Order of two Bloch levels at Γ in a tetragonal lattice with space group P4₂nm

A particle in the infinite continuum has H = −∇² + V, with

V = 0.3 C₁ + 0.2 C₂ − 0.2 C₃ − 0.4 C₄
C₁ = cos x cos y
C₂ = cos x cos z + cos y cos z
C₃ = cos x sin z + cos y sin z
C₄ = sin x sin y cos z

The coordinates are the phases bᵢ·r of the cell's reciprocal basis, so ∇² = ∂x² + ∂y² + 1.5∂z², with energies in units of ħ²b₁²/2m. Reciprocal vectors G = (h, j, l) have integer entries, and |G|² = h² + j² + 1.5l².

At Bloch vector k = (0, 0, 0), sector A is even under (x, y, z) → (−y, −x, z), and odd under (−x + π, y + π, z + π). Sector B is even under (x + π, −y + π, z + π), and odd under (−x + π, y + π, z + π). Bound their lowest levels, E_A and E_B, and Δ = E_B − E_A.

Bounds are rounded outwards (lower ones down, upper ones up). Percentages, and bounds on Δ for this V, come from the printed numbers.

Term by term V ≥ −(0.3×1 + 0.2×2 + 0.2×2 + 0.4×1) = −1.5, and subdividing the cell proves V ≥ v = −0.474.

Sector A has symmetrized waves of kinetic energy 1, 1.5, 1.5, …, of which 13 are needed.

function | kinetic energy t | mean square
f₁ = cos x + cos y | 1 | 1
f₂ = cos z | 1.5 | 1/2
f₃ = sin z | 1.5 | 1/2
f₄ = sin x sin y | 2 | 1/4
f₅ = cos x cos y cos z | 3.5 | 1/8
f₆ = cos x cos y sin z | 3.5 | 1/8
f₇ = cos 2x cos y + cos x cos 2y | 5 | 1/2
f₈ = cos 2x cos z + cos 2y cos z | 5.5 | 1/2
f₉ = cos 2x sin z + cos 2y sin z | 5.5 | 1/2
f₁₀ = sin 2x sin y cos z + sin x sin 2y cos z | 6.5 | 1/4
f₁₁ = cos x cos 2z + cos y cos 2z | 7 | 1/2
f₁₂ = cos x sin 2z + cos y sin 2z | 7 | 1/2
f₁₃ = sin x sin y cos 2z | 8 | 1/8

C₁f₁ = (1/2) f₁ + (1/2) f₇
C₂f₁ = f₂ + 2 f₅ + (1/2) f₈
C₃f₁ = f₃ + 2 f₆ + (1/2) f₉
C₄f₁ = (1/2) f₁₀
Vf₁ = 0.15 f₁ + 0.2 f₂ − 0.2 f₃ + 0.4 f₅ − 0.4 f₆ + 0.15 f₇ + 0.1 f₈ − 0.1 f₉ − 0.2 f₁₀
C₁f₂ = f₅
C₂f₂ = (1/2) f₁ + (1/2) f₁₁
C₃f₂ = (1/2) f₁₂
C₄f₂ = (1/2) f₄ + (1/2) f₁₃
Vf₂ = 0.1 f₁ − 0.2 f₄ + 0.3 f₅ + 0.1 f₁₁ − 0.1 f₁₂ − 0.2 f₁₃

So f₁ has energy θ = 1 + 0.15 = 1.15, and squared couplings (after normalization) w₂ = 0.2²/2 = 0.02, w₃ = 0.2²/2 = 0.02, w₅ = 0.4²/8 = 0.02, w₆ = 0.4²/8 = 0.02, w₇ = 0.15²/2 = 0.01125, w₈ = 0.1²/2 = 0.005, w₉ = 0.1²/2 = 0.005 and w₁₀ = 0.2²/4 = 0.01. Orthogonal to f₁ and f₂, H ≥ t + v ≥ 1.5 − 0.474 = 1.026. So E = 0.913 is a lower bound if the Schur complement of H − E on f₁ and f₂ is nonnegative. Each other function lowers that by at most the product of its couplings over t + v − E, which leaves [[a, b], [b, c]], with
a = 0.237 − 0.02/0.113 − 0.04/2.113 − 0.01125/3.613 − 0.01/4.113 − 0.01/5.113 ≥ 0.0335
c = 0.2935 − 0.01/0.613 − 0.01125/2.113 − 0.01/5.613 − 0.005/6.613 ≥ 0.2693
|b| = |0.1 − 0.015/2.113| ≤ 0.093
As a > 0 and ac ≥ b², E_A ≥ 0.913. From above, f₁ + u f₂ has energy (1.15 + 0.2 u + 0.75 u²)/(1 + 0.5 u²), and u = −0.5 gives E_A ≤ 1.100.

Sector B starts at t = 1, 2, 2.5, …, of which 18 are needed.

function | t | mean square
g₁ = sin y | 1 | 1/2
g₂ = sin x cos y | 2 | 1/4
g₃ = sin x cos z | 2.5 | 1/4
g₄ = cos x sin y sin z | 3.5 | 1/8
g₅ = cos x sin y cos z | 3.5 | 1/8
g₆ = sin 2x | 4 | 1/2
g₇ = cos 2x sin y | 5 | 1/4
g₈ = cos x sin 2y | 5 | 1/4
g₉ = sin 2y sin z | 5.5 | 1/4
g₁₀ = sin 2y cos z | 5.5 | 1/4
g₁₁ = sin 2x cos y cos z | 6.5 | 1/8
g₁₂ = sin x cos 2y cos z | 6.5 | 1/8
g₁₃ = sin y cos 2z | 7 | 1/4
g₁₄ = sin x cos y sin 2z | 8 | 1/8
g₁₅ = sin x cos y cos 2z | 8 | 1/8
g₁₆ = sin 2x sin 2z | 10 | 1/4
g₁₇ = sin 2x cos 2z | 10 | 1/4
g₁₈ = cos 2x sin y cos 2z | 11 | 1/8

C₁g₁ = (1/2) g₈
C₂g₁ = g₅ + (1/2) g₁₀
C₃g₁ = g₄ + (1/2) g₉
C₄g₁ = (1/2) g₃ − (1/2) g₁₂
Vg₁ = −0.2 g₃ − 0.2 g₄ + 0.2 g₅ + 0.15 g₈ − 0.1 g₉ + 0.1 g₁₀ + 0.2 g₁₂
C₁g₃ = (1/2) g₁₁
C₂g₃ = (1/2) g₂ + (1/4) g₆ + (1/2) g₁₅ + (1/4) g₁₇
C₃g₃ = (1/2) g₁₄ + (1/4) g₁₆
C₄g₃ = (1/4) g₁ − (1/4) g₇ + (1/4) g₁₃ − (1/4) g₁₈
Vg₃ = −0.1 g₁ + 0.1 g₂ + 0.05 g₆ + 0.1 g₇ + 0.15 g₁₁ − 0.1 g₁₃ − 0.1 g₁₄ + 0.1 g₁₅ − 0.05 g₁₆ + 0.05 g₁₇ + 0.1 g₁₈

Here θ = 1, and w₃ = 0.2²/2 = 0.02, w₄ = 0.2²/4 = 0.01, w₅ = 0.2²/4 = 0.01, w₈ = 0.15²/2 = 0.01125, w₉ = 0.1²/2 = 0.005, w₁₀ = 0.1²/2 = 0.005 and w₁₂ = 0.2²/4 = 0.01. Keeping g₁ and g₃, with E = 0.9693 below 2 − 0.474:
a = 0.0307 − 0.02/2.0567 − 0.01125/3.5567 − 0.01/4.0567 − 0.01/5.0567 ≥ 0.01337
c = 0.76535 − 0.005/0.5567 − 0.0025/2.5567 − 0.005/3.5567 − 0.005625/5.0567 − 0.005/5.5567 − 0.005/6.5567 − 0.0025/8.5567 − 0.0025/9.5567 ≥ 0.75065
b = −0.1
As a > 0 and ac ≥ b², E_B ≥ 0.9693. From above, g₁ + u g₃ has energy (1 − 0.2 u + 1.25 u²)/(1 + 0.5 u²), and u = 0.13 gives E_B ≤ 0.9868.

So far −0.1307 ≤ Δ ≤ 0.0738, which leaves the order open. Now let P project on a sector's n functions of least kinetic energy, listed above or not. Ritz's upper bound ignores the rest. Schur's lower bound keeps the couplings to them, but lowers V to −0.474 among them. Aronszajn's lowers W = V + 0.474 ≥ 0 to WP(PWP)⁻¹PW, and also bounds the second level, which Temple's inequality needs.

sector | n | Ritz (upper) | Schur | Aronszajn | Temple | (upper − best lower)/splitting | time
A | 1 | 1.15 | 0.86 | 0.91 | no bound | 330% | 4 ms
A | 3 | 1.060 | 1.040 | 1.041 | 0.922 | 26% | 3 ms
A | 7 | 1.0495 | 1.0450 | 1.0450 | 0.9983 | 6.2% | 3 ms
A | 16 | 1.045454 | 1.045440 | 1.045441 | 1.045143 | 0.018% | 4 ms
A | 37 | 1.04544203 | 1.04544180 | 1.04544180 | 1.04543307 | 0.00032% | 6 ms
B | 1 | 1.000 | 0.963 | 0.966 | 0.864 | 47% | 3 ms
B | 4 | 0.987 | 0.969 | 0.970 | 0.933 | 23% | 4 ms
B | 9 | 0.9764 | 0.9722 | 0.9723 | 0.9572 | 5.6% | 3 ms
B | 20 | 0.972677 | 0.972640 | 0.972640 | 0.972331 | 0.051% | 4 ms
B | 47 | 0.97264305 | 0.97264223 | 0.97264223 | 0.97263100 | 0.0011% | 7 ms

Hence −0.07279980 ≤ Δ ≤ −0.07279875, and B is lower. Among all the levels at this k (uncertified), E_A is band 5 and E_B is shared by bands 3 and 4.

First-order perturbation theory gives Δ = −0.15. Second order gives 1.15 − 0.04/0.5 − 0.04/2.5 − 0.01125/4 − 0.01/4.5 − 0.01/5.5 ≈ 1.04715 for A, which is provably too high, by about 2.3% of |Δ|. For B it gives 1 − 0.02/1.5 − 0.02/2.5 − 0.01125/4 − 0.01/4.5 − 0.01/5.5 ≈ 0.97181, which is provably too low, by about 1.1% of |Δ|.

By Hellmann–Feynman, ⟨C⟩ is a level's slope in that term's amplitude. Every term has mean 0 in g₁. The means in the converged states are uncertified, and the last column is proved.

term | mean in f₁ | in state A | in state B | Δ without the term
C₁ | 1/2 | 0.42 | −0.02 | [0.0639, 0.0640]
C₂ | 0 | −0.43 | −0.05 | [−0.115, −0.114]
C₃ | 0 | 0.41 | 0.05 | [−0.113, −0.112]
C₄ | 0 | 0.02 | 0.07 | [−0.0613, −0.0612]

Removing C₁ reverses the order.